Rotating before bounding: a multi-spin Ising model in a transverse field on the complete bipartite graph of 2 + 3 sites

Each site has a spin ½ with Pauli matrices X, Y, Z, and a string is a product of these. Enclose the lowest eigenvalue E₀ of
  (a) H = −Z₁Z₂Z₃Z₄ − Z₁Z₂Z₃Z₅ − Z₁Z₂Z₄Z₅ − X₁ − X₂ − X₃ − X₄ − X₅
  (b) H = −2Z₁Z₂Z₃Z₄ − 2Z₁Z₂Z₃Z₅ − 2Z₁Z₂Z₄Z₅ − 2X₁ − 2X₂ − 2X₃ − X₄ − 2X₅

Bounds, including intermediate ones, are rounded outwards (lower ones down, upper ones up). Percentages come from the rounded numbers as printed.

(a) A sum Σ aP of mutually anticommuting strings squares to Σ a², so it is at least −√(Σ a²). Splitting the terms into such groups,
  −X₃ − Z₁Z₂Z₃Z₄ ≥ −√(1 + 1) = −√2
  −X₄ − Z₁Z₂Z₄Z₅ ≥ −√(1 + 1) = −√2
  −X₅ − Z₁Z₂Z₃Z₅ ≥ −√(1 + 1) = −√2
  −X₁ − X₂ ≥ −2 (term by term)
and E₀ ≥ −2 − 3√2 ≥ −6.2427.

A unitary U = exp(iθG/2) keeps the spectrum but changes this bound, so G and θ can be chosen to improve it. A string P that anticommutes with G becomes U†PU = cP + i·sPG, where c = cos θ and s = sin θ. G = Z₁Z₂Y₃Z₄ with c = 0.6, s = 0.8 sends
  −Z₁Z₂Z₃Z₄ → −0.6Z₁Z₂Z₃Z₄ − 0.8X₃, −Z₁Z₂Z₃Z₅ → −0.6Z₁Z₂Z₃Z₅ − 0.8X₃Z₄Z₅, −X₁ → −0.6X₁ − 0.8Y₁Z₂Y₃Z₄, −X₂ → −0.6X₂ − 0.8Z₁Y₂Y₃Z₄, −X₃ → −0.6X₃ + 0.8Z₁Z₂Z₃Z₄, −X₄ → −0.6X₄ − 0.8Z₁Z₂Y₃Y₄
and gives H′ = 0.2Z₁Z₂Z₃Z₄ − 1.4X₃ − 0.6Z₁Z₂Z₃Z₅ − 0.8X₃Z₄Z₅ − Z₁Z₂Z₄Z₅ − 0.6X₁ − 0.8Y₁Z₂Y₃Z₄ − 0.6X₂ − 0.8Z₁Y₂Y₃Z₄ − 0.6X₄ − 0.8Z₁Z₂Y₃Y₄ − X₅.

Grouping again,
  −0.6X₁ + 0.2Z₁Z₂Z₃Z₄ ≥ −0.633
  −0.6X₂ − 0.8Y₁Z₂Y₃Z₄ ≥ −1
  −1.4X₃ − 0.8Z₁Z₂Y₃Y₄ − 0.6Z₁Z₂Z₃Z₅ ≥ −1.721
  −0.6X₄ − 0.8Z₁Y₂Y₃Z₄ − Z₁Z₂Z₄Z₅ ≥ −1.415
  −X₅ − 0.8X₃Z₄Z₅ ≥ −1.281
so E₀ ≥ −6.05.

For an upper bound, use the original H and start from the state with X₁ = X₂ = X₃ = X₄ = X₅ = 1. Apply U in turn for
  G = Z₁Z₂Y₄Z₅, c₁ = 24/25, s₁ = 7/25
  G = Z₁Z₂Y₃Z₅, c₂ = 24/25, s₂ = 7/25
  G = Z₁Z₂Z₃Y₄, c₃ = 40/41, s₃ = 9/41
Only products of the fixed strings have nonzero means in the starting state, so ⟨Z₁Z₂Z₃Z₄⟩ = c₁s₃ = 216/1025, ⟨Z₁Z₂Z₃Z₅⟩ = s₂ = 7/25, ⟨Z₁Z₂Z₄Z₅⟩ = s₁c₃ = 56/205, ⟨X₁⟩ = ⟨X₂⟩ = c₁c₂c₃ = 4608/5125, ⟨X₃⟩ = c₂c₃ = 192/205, ⟨X₄⟩ = c₁c₃ = 192/205, ⟨X₅⟩ = c₁c₂ = 576/625. This gives ⟨H⟩ = −216/1025 − 7/25 − 56/205 − 4608/5125 − 4608/5125 − 192/205 − 192/205 − 576/625 ≤ −5.3569.

Hence −6.05 ≤ E₀ ≤ −5.3569, a gap of 13% of the trial energy's depth below the spectrum's mean (at 0). Numerically (uncertified) E₀ ≈ −5.4089, so the lower bound has 92% of the slack.

(b) Grouping the terms,
  −2X₂ − 2Z₁Z₂Z₃Z₄ ≥ −√(4 + 4) = −2√2
  −2X₃ − 2Z₁Z₂Z₃Z₅ ≥ −√(4 + 4) = −2√2
  −2X₅ − 2Z₁Z₂Z₄Z₅ ≥ −√(4 + 4) = −2√2
  −2X₁ − X₄ ≥ −3 (term by term)
and E₀ ≥ −3 − 6√2 ≥ −11.4853.

G = Y₁Z₂Z₃Z₅ with c = 0.6, s = 0.8 sends
  −2Z₁Z₂Z₃Z₄ → −1.2Z₁Z₂Z₃Z₄ − 1.6X₁Z₄Z₅, −2Z₁Z₂Z₃Z₅ → −1.2Z₁Z₂Z₃Z₅ − 1.6X₁, −2Z₁Z₂Z₄Z₅ → −1.2Z₁Z₂Z₄Z₅ − 1.6X₁Z₃Z₄, −2X₁ → −1.2X₁ + 1.6Z₁Z₂Z₃Z₅, −2X₂ → −1.2X₂ − 1.6Y₁Y₂Z₃Z₅, −2X₃ → −1.2X₃ − 1.6Y₁Z₂Y₃Z₅, −2X₅ → −1.2X₅ − 1.6Y₁Z₂Z₃Y₅
and gives H′ = −1.2Z₁Z₂Z₃Z₄ − 1.6X₁Z₄Z₅ + 0.4Z₁Z₂Z₃Z₅ − 2.8X₁ − 1.2Z₁Z₂Z₄Z₅ − 1.6X₁Z₃Z₄ − 1.2X₂ − 1.6Y₁Y₂Z₃Z₅ − 1.2X₃ − 1.6Y₁Z₂Y₃Z₅ − X₄ − 1.2X₅ − 1.6Y₁Z₂Z₃Y₅.

Grouping again,
  −2.8X₁ − 1.2Z₁Z₂Z₃Z₄ − 1.6Y₁Z₂Z₃Y₅ ≥ −3.441
  −1.2X₂ + 0.4Z₁Z₂Z₃Z₅ ≥ −1.265
  −1.2X₃ − 1.6X₁Z₃Z₄ − 1.6Y₁Y₂Z₃Z₅ ≥ −2.562
  −X₄ ≥ −1
  −1.2X₅ − 1.6Y₁Z₂Y₃Z₅ − 1.6X₁Z₄Z₅ − 1.2Z₁Z₂Z₄Z₅ ≥ −2.829
so E₀ ≥ −11.097.

For an upper bound, use the original H and start from the state with X₁ = X₂ = X₃ = X₄ = X₅ = 1. Apply U in turn for
  G = Z₁Z₂Y₄Z₅, c₁ = 24/25, s₁ = 7/25
  G = Z₁Z₂Y₃Z₄, c₂ = 24/25, s₂ = 7/25
  G = Z₁Z₂Z₃Y₅, c₃ = 40/41, s₃ = 9/41
Then ⟨Z₁Z₂Z₃Z₄⟩ = s₂ = 7/25, ⟨Z₁Z₂Z₃Z₅⟩ = c₁s₃ = 216/1025, ⟨Z₁Z₂Z₄Z₅⟩ = s₁c₃ = 56/205, ⟨X₁⟩ = ⟨X₂⟩ = c₁c₂c₃ = 4608/5125, ⟨X₃⟩ = c₂c₃ = 192/205, ⟨X₄⟩ = c₁c₂ = 576/625, ⟨X₅⟩ = c₁c₃ = 192/205. This gives ⟨H⟩ = −2·(7/25) − 2·(216/1025) − 2·(56/205) − 2·(4608/5125) − 2·(4608/5125) − 2·(192/205) − 576/625 − 2·(192/205) ≤ −9.7922.

Hence −11.097 ≤ E₀ ≤ −9.7922, a gap of 13% of the trial energy's depth below the spectrum's mean (at 0). Numerically E₀ ≈ −9.9268, so the lower bound has 90% of the slack.